Borromean windows of AABC and its parts, in Gaussian wells

Particles move in the three-dimensional continuum at zero total momentum, with H = Σkᵢpᵢ² + gΣxᵢⱼ v(rᵢⱼ), p = −i∇ and v(r) = −exp(−r²). Here k = ħ²/2m is 1/3 for A, 1 for B and 1/5 for C, and x is 0.25 for AA, 1 for AB, 0.28 for AC and 0.9 for BC. Like particles are bosons. For AAB, AAC, ABC and AABC, numbered as written, bound the critical g above which H has negative spectrum. Which can be bound while none of their parts is?

Bounds are rounded outwards (lower ones down, upper ones up), which can only narrow a proved window. The table's ratios come from the printed bounds, and are also rounded outwards.

Counting nodes at zero energy shows that p² + gv first binds at g₀ ∈ [2.684, 2.6841]. So a pair binds at g₀(kᵢ + kⱼ)/x, which is in [7.157, 7.158] for AA, [3.578, 3.579] for AB, [5.112, 5.113] for AC and [3.578, 3.579] for BC.
If the kinetic energy T is at least Σaᵢⱼpᵢⱼ², with each pᵢⱼ conjugate to rᵢⱼ, then H ≥ 0 for g ≤ g₀ min(a/x). The naive shares (kᵢ + kⱼ)/(number of bodies − 1) drop each pair's overall motion, and Hall and Post's (kᵢ + kⱼ)(mᵢ + mⱼ)/Σm do not. Better still, take a simplex with squared edges Dᵢⱼ, put (Dⱼₗ − Dᵢₗ)/2Dᵢⱼ of each spectator's pₗ into pᵢⱼ, match T whenever pᵢ = −pⱼ and the rest vanish, and tune D until a is nearly proportional to x. Shares and their equations are exact rationals, used unrounded, and decimals of a/x are rounded down. In the other direction, a trial state has negative energy above g = ⟨T⟩/⟨−Σxv⟩.

AAB. For AA and AB, the naive a/x = (4/3, 2/3) gives 1.789, and Hall and Post's (16/7, 16/21) gives 2.044. Edges D₁₂ = 12 and D₁₃ = 13 give p₁₂ = (p₁ − p₂)/2 and p₁₃ = (p₁ − p₃)/2 + (1/26)p₂. Matching needs
a₁₂ + (72/169) a₁₃ = 2/3
(1/4) a₁₂ + (218/169) a₁₃ = 4/3
so T = (37/150) p₁₂² + (1183/1200) (p₁₃² + p₂₃²). Now a/x ≥ (0.9866, 0.9858), and nothing binds up to 2.645. A Gaussian with ⟨r²⟩ ≈ (2.81, 3.03) has ⟨T⟩ ≤ 1.664 and ⟨Σxv⟩ ≤ −0.4328, so its energy is negative from g = 3.845.

AAC. For AA and AC, the naive a/x = (4/3, 20/21) gives 2.556, and Hall and Post's (16/11, 1.385) gives 3.717. Edges D₁₂ = 19 and D₁₃ = 15 give p₁₂ = (p₁ − p₂)/2 and p₁₃ = (p₁ − p₃)/2 − (2/15)p₂. Matching needs
a₁₂ + 0.8022 a₁₃ ≈ 0.6667
(1/4) a₁₂ + 1.1344 a₁₃ ≈ 0.5333
so T ≈ 0.3517 p₁₂² + 0.3926 (p₁₃² + p₂₃²). Now a/x ≥ (1.406, 1.402), and nothing binds up to 3.762. A Gaussian with ⟨r²⟩ ≈ (3.53, 2.84) has ⟨T⟩ ≤ 0.8472 and ⟨Σxv⟩ ≤ −0.1546, so its energy is negative from g = 5.480.

ABC. For AB, AC and BC, the naive a/x = (2/3, 20/21, 2/3) gives 1.789, and Hall and Post's (16/27, 1.693, 8/9) gives only 1.590. Edges D₁₂ = 41, D₁₃ = 31 and D₂₃ = 38 give p₁₂ = (p₁ − p₂)/2 + (7/82)p₃, p₁₃ = (p₁ − p₃)/2 − (3/62)p₂ and p₂₃ = (p₂ − p₃)/2 − (5/38)p₁. Matching needs
a₁₂ + 0.3007 a₁₃ + 0.3989 a₂₃ ≈ 1.333
0.1719 a₁₂ + a₁₃ + 0.1357 a₂₃ ≈ 0.5333
0.3427 a₁₂ + 0.2040 a₁₃ + a₂₃ ≈ 1.2
so T ≈ 0.9234 p₁₂² + 0.2619 p₁₃² + 0.8302 p₂₃². Now a/x ≥ (0.9234, 0.9353, 0.9224), and nothing binds up to 2.475. A Gaussian with ⟨r²⟩ ≈ (3.21, 2.51, 3.00) has ⟨T⟩ ≤ 1.506 and ⟨Σxv⟩ ≤ −0.4172, so its energy is negative from g = 3.610.

AABC. For AA, AB, AC and BC, the naive a/x = (8/9, 4/9, 0.6349, 4/9) gives 1.192, and Hall and Post's (4/3, 4/9, 1.269, 2/3) gives 1.192. Edges D₁₂ = 72, D₁₃ = 77, D₁₄ = 60 and D₃₄ = 68 give p₁₂ = (p₁ − p₂)/2, p₁₃ = (p₁ − p₃)/2 + (5/154)p₂ + (4/77)p₄, p₁₄ = (p₁ − p₄)/2 − (1/10)p₂ − (3/40)p₃ and p₃₄ = (p₃ − p₄)/2 − (1/8)(p₁ + p₂). Matching needs
a₁₂ + 0.4372 a₁₃ + (18/25) a₁₄ ≈ 0.6667
(1/4) a₁₂ + 1.2835 a₁₃ + 0.3313 a₁₄ + (25/64) a₃₄ ≈ 1.333
(1/4) a₁₂ + 0.2011 a₁₃ + (29/25) a₁₄ + (9/64) a₃₄ ≈ 0.5333
0.6093 a₁₃ + 0.3613 a₁₄ + a₃₄ ≈ 1.2
so T ≈ 0.1919 p₁₂² + 0.7432 (p₁₃² + p₂₃²) + 0.2081 (p₁₄² + p₂₄²) + 0.6720 p₃₄². Now a/x ≥ (0.7677, 0.7432, 0.7431, 0.7466), and nothing binds up to 1.994. A Gaussian with ⟨r²⟩ ≈ (3.05, 3.22, 2.58, 2.90) has ⟨T⟩ ≤ 2.067 and ⟨Σxv⟩ ≤ −0.7099, so its energy is negative from g = 2.912.

Sums of correlated Gaussians (their number and time in brackets) give upper bounds. The last column is the critical g relative to the g at which one of the cluster's pairs first binds, so it is at most 1.
cluster | critical g ≥ | ≤, small basis | ≤, large basis | ratio
AAB | 2.645 | 3.135 (8, 0.09 s) | 3.123 (32, 0.8 s) | [0.739, 0.873]
AAC | 3.762 | 4.480 (8, 0.09 s) | 4.460 (32, 0.7 s) | [0.735, 0.873]
ABC | 2.475 | 2.982 (8, 0.07 s) | 2.955 (32, 0.4 s) | [0.691, 0.826]
AABC | 1.994 | 2.530 (10, 0.2 s) | 2.515 (48, 4.0 s) | [0.557, 0.703]
AAB is bound with no bound part for 3.123 < g ≤ 3.578. AAC is bound with no bound part for 4.460 < g ≤ 5.112. ABC is bound with no bound part for 2.955 < g ≤ 3.578. AABC has negative spectrum before any pair does, but ABC is only excluded up to 2.475, so which of them binds first is undecided.